Spectral gap of a quantum graph with ten vertices and 14 wires

The wires are AB, AD, AF, BC, CI, CJ, DE, DG, EF, EG, FH, GH, HI of length 1; BI of length 3. The Hamiltonian is −d²/dx², with ψ continuous and outgoing slopes that add up to zero at each vertex, so λ₁ = 0. Bound the gap λ₂. How far does it fall when a wire is cut at its midpoint?

Bounds are rounded outwards (lower ones down, upper ones up). Percentages and ratios come from the printed bounds.

Cutting CJ disconnects the graph, so rearrangement compares it only with an interval of the same length 16 (Nicaise): λ₂ ≥ π²/256 ≥ 0.0385.

From above, take ψ linear on each wire, with A = −3, B = 6, C = 10, D = −8, E = −8, F = −6, G = −8, H = −3, I = 6, J = 12.

wire | ℓ | ∫ψ′² | ∫ψ | ∫ψ²
AB | 1 | 81 | 3/2 | 9
AD | 1 | 25 | −11/2 | 97/3
AF | 1 | 9 | −9/2 | 21
BC | 1 | 16 | 8 | 196/3
BI | 3 | 0 | 18 | 108
CI | 1 | 16 | 8 | 196/3
CJ | 1 | 4 | 11 | 364/3
DE | 1 | 0 | −8 | 64
DG | 1 | 0 | −8 | 64
EF | 1 | 4 | −7 | 148/3
EG | 1 | 0 | −8 | 64
FH | 1 | 9 | −9/2 | 21
GH | 1 | 25 | −11/2 | 97/3
HI | 1 | 81 | 3/2 | 9
all | 16 | 270 | −3 | 726

With its mean removed, λ₂ ≤ 270/(726 − (−3)²/16) = 1440/3869 ≤ 0.3722.

On all such functions, ∫ψ′² − 0.36∫ψ² has the diagonal (2.64, 1.733, 2.64, 2.64, 2.64, 2.64, 2.64, 2.64, 1.733, 0.88) and the off-diagonals −1.06 for ℓ = 1 and −0.5133 for ℓ = 3. Of its pivots 2.64, 1.31, 1.78, 2.01, 2.08, 0.878, −1.46, 6.60, 1.18, 0.044, one is negative, so these functions' gap exceeds 0.36. The rest of a general ψ vanishes at the vertices, adds its energy without a cross term, and costs at least π²/9. By Cauchy–Schwarz, 1/λ₂ ≤ 1/0.36 + 9/π², so λ₂ ≥ 0.2710. Dividing the wires into equal elements, the same two arguments give:

length | nodes | lower | upper | width/upper | time
1 | 12 | 0.338 | 0.351 | 3.7% | 2 ms
1/2 | 28 | 0.3405 | 0.3435 | 0.87% | 2 ms
1/4 | 60 | 0.34093 | 0.34167 | 0.22% | 4 ms
1/8 | 124 | 0.34103 | 0.34122 | 0.056% | 10 ms

On a wire of length ℓ, a solution of energy k² is fixed by its end values, which allows an exact count. The number of levels below k² is Σ⌊kℓ/π⌋ plus the number of negative Gaussian pivots of the vertex matrix with diagonal Σ cot kℓ and off-diagonals −1/sin kℓ.

Here every kℓ is below π, so only the pivots count.

k | pivots, A to J | count
0.584 | 4.54, 2.12, 2.99, 3.44, 3.58, 1.48, −2.55, 11.3, 1.85, 8.7×10⁻⁵ | 1
0.58401 | 4.54, 2.12, 2.99, 3.44, 3.58, 1.48, −2.55, 11.3, 1.85, −5.1×10⁻⁵ | 2

The count alone gives 0.341056 ≤ λ₂ ≤ 0.341068, and its lower bound is 8.9 times the first one.

A cut only removes a constraint, so it cannot raise λ₂. The same count is repeated for each wire that lies on a loop.

cut | trial ψ at its vertices | new λ₂ ≥ | new λ₂ ≤ | change of midpoint
AB | −3, 6 | 0.13500 | 0.13501 | −60%
HI | −3, 6 | 0.13500 | 0.13501 | −60%
AD | −3, −8 | 0.26042 | 0.26043 | −24%
GH | −8, −3 | 0.26042 | 0.26043 | −24%
BC | 6, 10 | 0.25827 | 0.25828 | −24%
CI | 10, 6 | 0.25827 | 0.25828 | −24%
AF | −3, −6 | 0.30719 | 0.30720 | −9.9%
FH | −6, −3 | 0.30719 | 0.30720 | −9.9%
EF | −8, −6 | 0.31223 | 0.31224 | −8.5%
BI | 6, 6 | 0.34106 | 0.34107 | unresolved
DE | −8, −8 | 0.33883 | 0.33884 | −0.65%
DG | −8, −8 | 0.34106 | 0.34107 | unresolved
EG | −8, −8 | 0.33883 | 0.33884 | −0.65%

Among these, the largest fall is 60%, for AB or HI.